Building a superpotential for a regularized Yukawa well, one function at a time

In the continuum in three dimensions, H = −∇² + V(r) (ħ = 1, mass ½), with V(r) = −80(e^(−r) − e^(−3r))/r. Bound the lowest level E with ℓ = 0 and with ℓ = 1 by factorizing H. Errors are relative to the binding energy.

Bounds are rounded outwards (lower ones down, upper ones up). Errors come from the printed numbers, unless stated otherwise.

For ℓ = 0 and any φ(r), let A = d/dr − 1/r + φ. On reduced radial functions H = A†A + L, where L = V + φ′ + 2φ/r − φ², so E ≥ inf L (Barta), as A†A ≥ 0. If the solution of Au = 0 has a finite norm and energy, it gives the upper bound ⟨L⟩. Maximizing inf L is a convex problem. Of 27 candidate terms, each step adds the one that does best and can be rounded and proved in interval arithmetic, with near ties going to the shorter formula. A few of the others, picked by rank, are compared with it, using unrounded and uncertified optima. The tables give each step's bounds, L at a few radii, and the time to round and prove the lower bound. Errors are measured from the middle of the node count's interval.

1. Alone, r e^(−2r) leaves an error of 3.4%. Using r/√(0.04 + r²) instead would make it 1.7 times as large, and using r/(0.25 + r²) instead would make it 3.8 times as large. With φ = 29r e^(−2r), L = −80e^(−r)/r + 87e^(−2r) − 58r e^(−2r) + 80e^(−3r)/r − 841r²e^(−4r) ≥ −73.8, tightest at r ≈ 0.30.
2. Adding r/√(0.04 + r²) removes 25% of the error. That gain would be 89% as large with r e^(−4r²), 8.1% with 1/√r and 7.5% with 1/(1 + r). With φ = 43r e^(−2r) − 36r/(13√(0.04 + r²)), L = −108/(13√(0.04 + r²)) − 1296r²/(169(0.04 + r²)) + 36r²/(13(0.04 + r²)^(3/2)) − 80e^(−r)/r + 129e^(−2r) − 86r e^(−2r) + 3096r²e^(−2r)/(13√(0.04 + r²)) + 80e^(−3r)/r − 1849r²e^(−4r) ≥ −73.2, tightest at r ≈ 0.045 and 0.33.
3. Adding r e^(−4r²) removes 82% of the error. That gain would be 13% as large with r/(0.25 + r²), 7.2% with a constant and 4.1% with 1/r. With φ = 73r e^(−2r) − 4.9r/√(0.04 + r²) − 14.17r e^(−4r²), φ′ = 73(1 − 2r)e^(−2r) − 24.5/(1 + 25r²)^(3/2) + 14.17(8r² − 1)e^(−4r²) and L ≥ −71.7, tightest at r ≈ 0.17 and 0.45.
4. Adding r/√(1 + r²) removes 81% of the error. That gain would be 97% as large with r e^(−r). With φ = 39r e^(−2r) − 1.17r/√(0.04 + r²) − 7.13r e^(−4r²) + 3.523r/√(1 + r²), φ′ = (39 − 78r)e^(−2r) − 5.85/(1 + 25r²)^(3/2) + 7.13(8r² − 1)e^(−4r²) + 3.523/(1 + r²)^(3/2) and L ≥ −71.437, tightest at r ≈ 0.096, 0.26 and 0.50.
5. Adding r e^(−5r) removes 85% of the error. That gain would be 38% as large with r e^(−r²). With φ = 14.24r e^(−2r) − 0.59r/√(0.04 + r²) − 0.63r e^(−4r²) + 9.038r/√(1 + r²) + 9.844r e^(−5r), φ′ = 14.24(1 − 2r)e^(−2r) − 2.95/(1 + 25r²)^(3/2) + 0.63(8r² − 1)e^(−4r²) + 9.038/(1 + r²)^(3/2) + 9.844(1 − 5r)e^(−5r) and L ≥ −71.383, tightest at r ≈ 0.13, 0.29 and 0.52.

A validated node count gives −71.3738123 < E < −71.3738122.
step | lower | error | upper | error | L(0.04) | L(0.15) | L(0.27) | L(0.43) | L(0.7) | time
1 | −73.8 | 3.4% | u ∉ L² | – | −70.7 | −71.4 | −73.6 | −71.4 | −56.4 | 20 ms
2 | −73.2 | 2.6% | u ∉ L² | – | −73.1 | −71.9 | −72.8 | −71.8 | −56.3 | 60 ms
3 | −71.7 | 0.46% | u ∉ L² | – | −65.55 | −71.65 | −71.64 | −71.68 | −68.24 | 80 ms
4 | −71.437 | 0.089% | −71.3673 | 0.0091% | −71.351 | −71.417 | −71.434 | −71.407 | −70.02 | 0.1 s
5 | −71.383 | 0.013% | −71.373752 | 0.000084% | −71.2882 | −71.3810 | −71.3824 | −71.3776 | −71.234 | 0.2 s

Refitting without one term multiplies the final unrounded error by 150 (r e^(−2r)), 22 (r/√(0.04 + r²)), 8.4 (r e^(−4r²)), 11 (r/√(1 + r²)) and 6.9 (r e^(−5r)). At step 3 the dual optimum (uncertified), the lowest-energy distribution that these terms can't rule out, puts probabilities 0.597 and 0.403 at r ≈ 0.186 and 0.432. Its ⟨r⟩ ≈ 0.285 and ⟨V⟩ ≈ −94.3 compare with the true 0.288 and −94.3.

For ℓ = 1, L = V + φ′ + 4φ/r − φ².

1. Alone, r/√(0.04 + r²) leaves an error of 8.7%. Using r e^(−2r) instead would make it 1.1 times as large, and using r/(0.25 + r²) instead would make it 1.4 times as large. With φ = 5.6r/√(0.04 + r²), L = 28/√(0.04 + r²) − 31.36r²/(0.04 + r²) − 5.6r²/(0.04 + r²)^(3/2) − 80e^(−r)/r + 80e^(−3r)/r ≥ −46.4, tightest at r ≈ 0.41. Here u = r² exp(−5.6√(0.04 + r²)).
2. Adding r e^(−0.25r²) removes 70% of the error. That gain would be 90% as large with r e^(−0.5r). With φ = 3.9r/√(0.04 + r²) + 3.8r e^(−0.25r²), L = 19.5/√(0.04 + r²) − 15.21r²/(0.04 + r²) − 3.9r²/(0.04 + r²)^(3/2) − 80e^(−r)/r + 19e^(−0.25r²) − 1.9r²e^(−0.25r²) − 29.64r²e^(−0.25r²)/√(0.04 + r²) + 80e^(−3r)/r − 14.44r²e^(−0.5r²) ≥ −43.8, tightest at r ≈ 0.38. Here u = r² exp(7.6e^(−0.25r²) − 3.9√(0.04 + r²)).
3. Adding r e^(−2r) removes 29% of the error. That gain would be 98% as large with r/(4 + r²). With φ = 3r/√(0.04 + r²) + 4.2r e^(−0.25r²) + 4.11r e^(−2r), φ′ = 15/(1 + 25r²)^(3/2) + 2.1(2 − r²)e^(−0.25r²) + 4.11(1 − 2r)e^(−2r) and L ≥ −43.48, tightest at r ≈ 0 and 0.45.

A validated node count gives −42.7019 < E < −42.7018.
step | lower | error | upper | error | L(0.1) | L(0.29) | L(0.44) | L(0.64) | L(1) | time
1 | −46.4 | 8.7% | −42.38 | 0.75% | −17.3 | −43.4 | −46.2 | −42.0 | −33.4 | 20 ms
2 | −43.8 | 2.6% | −42.687 | 0.035% | −33.1 | −42.9 | −43.6 | −42.4 | −42.7 | 50 ms
3 | −43.48 | 1.8% | −42.678 | 0.056% | −34.14 | −42.22 | −43.47 | −43.11 | −43.00 | 80 ms

These factorizations alone put the excitation energy between 27.89 and 28.70.